Testing six moments of three qubits

X, Y, Z are Pauli matrices. Does any state have these means?
  (a) ⟨Z₃⟩ = 0.3, ⟨Z₁X₂⟩ = −0.2, ⟨Z₁Z₂⟩ = −0.5, ⟨Z₂X₃⟩ = −0.8, ⟨Z₁X₂Z₃⟩ = 0.4, ⟨Z₁Y₂Y₃⟩ = 0.1
  (b) ⟨Z₃⟩ = 0.8, ⟨Z₁X₂⟩ = 1, ⟨Z₁Z₂⟩ = 0.1, ⟨Z₂X₃⟩ = −0.2, ⟨Z₁X₂Z₃⟩ = 0.7, ⟨Z₁Y₂Y₃⟩ = −0.2
  (c) ⟨Z₃⟩ = 0.2, ⟨Z₁X₂⟩ = 0.2, ⟨Z₁Z₂⟩ = 0.8, ⟨Z₂X₃⟩ = 0.8, ⟨Z₁X₂Z₃⟩ = 0.2, ⟨Z₁Y₂Y₃⟩ = 0
  (d) ⟨Z₃⟩ = 0.1, ⟨Z₁X₂⟩ = −0.1, ⟨Z₁Z₂⟩ = 0.4, ⟨Z₂X₃⟩ = 0.8, ⟨Z₁X₂Z₃⟩ = −0.5, ⟨Z₁Y₂Y₃⟩ = −0.3

(a) For A = x₁ + x₂·Z₁Z₂ + x₃·iY₂ + x₄·iY₂Z₃ + x₅·iX₂Y₃ with real x, every state has ⟨A†A⟩ = xᵀMx ≥ 0. Here Mᵢⱼ is the real part of ⟨Oᵢ†Oⱼ⟩, for the operators O in A:
  M₁₁ = 1; M₁₂ = ⟨Z₁Z₂⟩; M₁₃ = 0; M₁₄ = 0; M₁₅ = 0
  M₂₂ = 1; M₂₃ = ⟨Z₁X₂⟩; M₂₄ = ⟨Z₁X₂Z₃⟩; M₂₅ = −⟨Z₁Y₂Y₃⟩
  M₃₃ = 1; M₃₄ = ⟨Z₃⟩; M₃₅ = 0
  M₄₄ = 1; M₄₅ = −⟨Z₂X₃⟩
  M₅₅ = 1
With the given numbers, M = [[1, −0.5, 0, 0, 0], [−0.5, 1, −0.2, 0.4, −0.1], [0, −0.2, 1, 0.3, 0], [0, 0.4, 0.3, 1, 0.8], [0, −0.1, 0, 0.8, 1]]. No principal 2 × 2 minor is negative. Completing squares,
  10xᵀMx = (5/2)(2x₁ − x₂)² + (1/10)(−2x₂ + 10x₃ + 3x₄)² + (1/10)(−x₂ + 8x₄ + 10x₅)² + (27/10)(2x₂ + x₄)² − (19/5)x₂².

The squared forms are independent, so a negative coefficient makes xᵀMx negative for some x, and no state has these means. For example, A = 1 + 2Z₁Z₂ + iY₂ − 2iY₂Z₃ + 2iX₂Y₃ demands 14 + 4⟨Z₁Z₂⟩ + 4⟨Z₁X₂⟩ − 8⟨Z₁X₂Z₃⟩ − 8⟨Z₁Y₂Y₃⟩ − 4⟨Z₃⟩ + 8⟨Z₂X₃⟩ ≥ 0, but 14 + 4·(−0.5) + 4·(−0.2) − 8·0.4 − 8·0.1 − 4·0.3 + 8·(−0.8) = −0.4.

(b) With the given numbers, M = [[1, 0.1, 0, 0, 0], [0.1, 1, 1, 0.7, 0.2], [0, 1, 1, 0.8, 0], [0, 0.7, 0.8, 1, 0.2], [0, 0.2, 0, 0.2, 1]]. Completing squares,
  10xᵀMx = (1/10)(10x₁ + x₂)² + (2/5)(5x₂ + 5x₃ + 4x₄)² + (2/5)(x₂ + x₄ + 5x₅)² + (1/80)(−7x₂ + 16x₄)² − (89/80)x₂².

No state has these means: A = 3Z₁Z₂ − 3iY₂ + iY₂Z₃ − iX₂Y₃ demands 20 − 18⟨Z₁X₂⟩ + 6⟨Z₁X₂Z₃⟩ + 6⟨Z₁Y₂Y₃⟩ − 6⟨Z₃⟩ + 2⟨Z₂X₃⟩ ≥ 0, but 20 − 18 + 6·0.7 + 6·(−0.2) − 6·0.8 + 2·(−0.2) = −0.2.

(c) With the given numbers, M = [[1, 0.8, 0, 0, 0], [0.8, 1, 0.2, 0.2, 0], [0, 0.2, 1, 0.2, 0], [0, 0.2, 0.2, 1, −0.8], [0, 0, 0, −0.8, 1]]. Completing squares,
  5xᵀMx = (1/5)(5x₁ + 4x₂)² + (1/5)(−4x₄ + 5x₅)² + (1/5)(x₂ + 5x₃ + x₄)² + (2/5)(2x₂ + x₄)² + (6/5)x₄².

No square has a negative coefficient, which proves nothing by itself. But the means are those of 3|↑↑↑⟩ + 2|↑↑↓⟩ + |↑↓↑⟩ + |↓↑↑⟩ + |↓↓↑⟩ − 2|↓↓↓⟩ (with Z = 1 on ↑), of squared norm 20.

(d) With the given numbers, M = [[1, 0.4, 0, 0, 0], [0.4, 1, −0.1, −0.5, 0.3], [0, −0.1, 1, 0.1, 0], [0, −0.5, 0.1, 1, −0.8], [0, 0.3, 0, −0.8, 1]]. Completing squares,
  10xᵀMx = (2/5)(5x₁ + 2x₂)² + (1/10)(−x₂ + 10x₃ + x₄)² + (1/10)(3x₂ − 8x₄ + 10x₅)² + (1/14)(−5x₂ + 7x₄)² + (393/70)x₂².

The means pass, and are those of 3|↑↑↑⟩ + 2|↑↑↓⟩ − |↑↓↑⟩ − |↓↑↑⟩ − 2|↓↑↓⟩ + |↓↓↓⟩, of squared norm 20.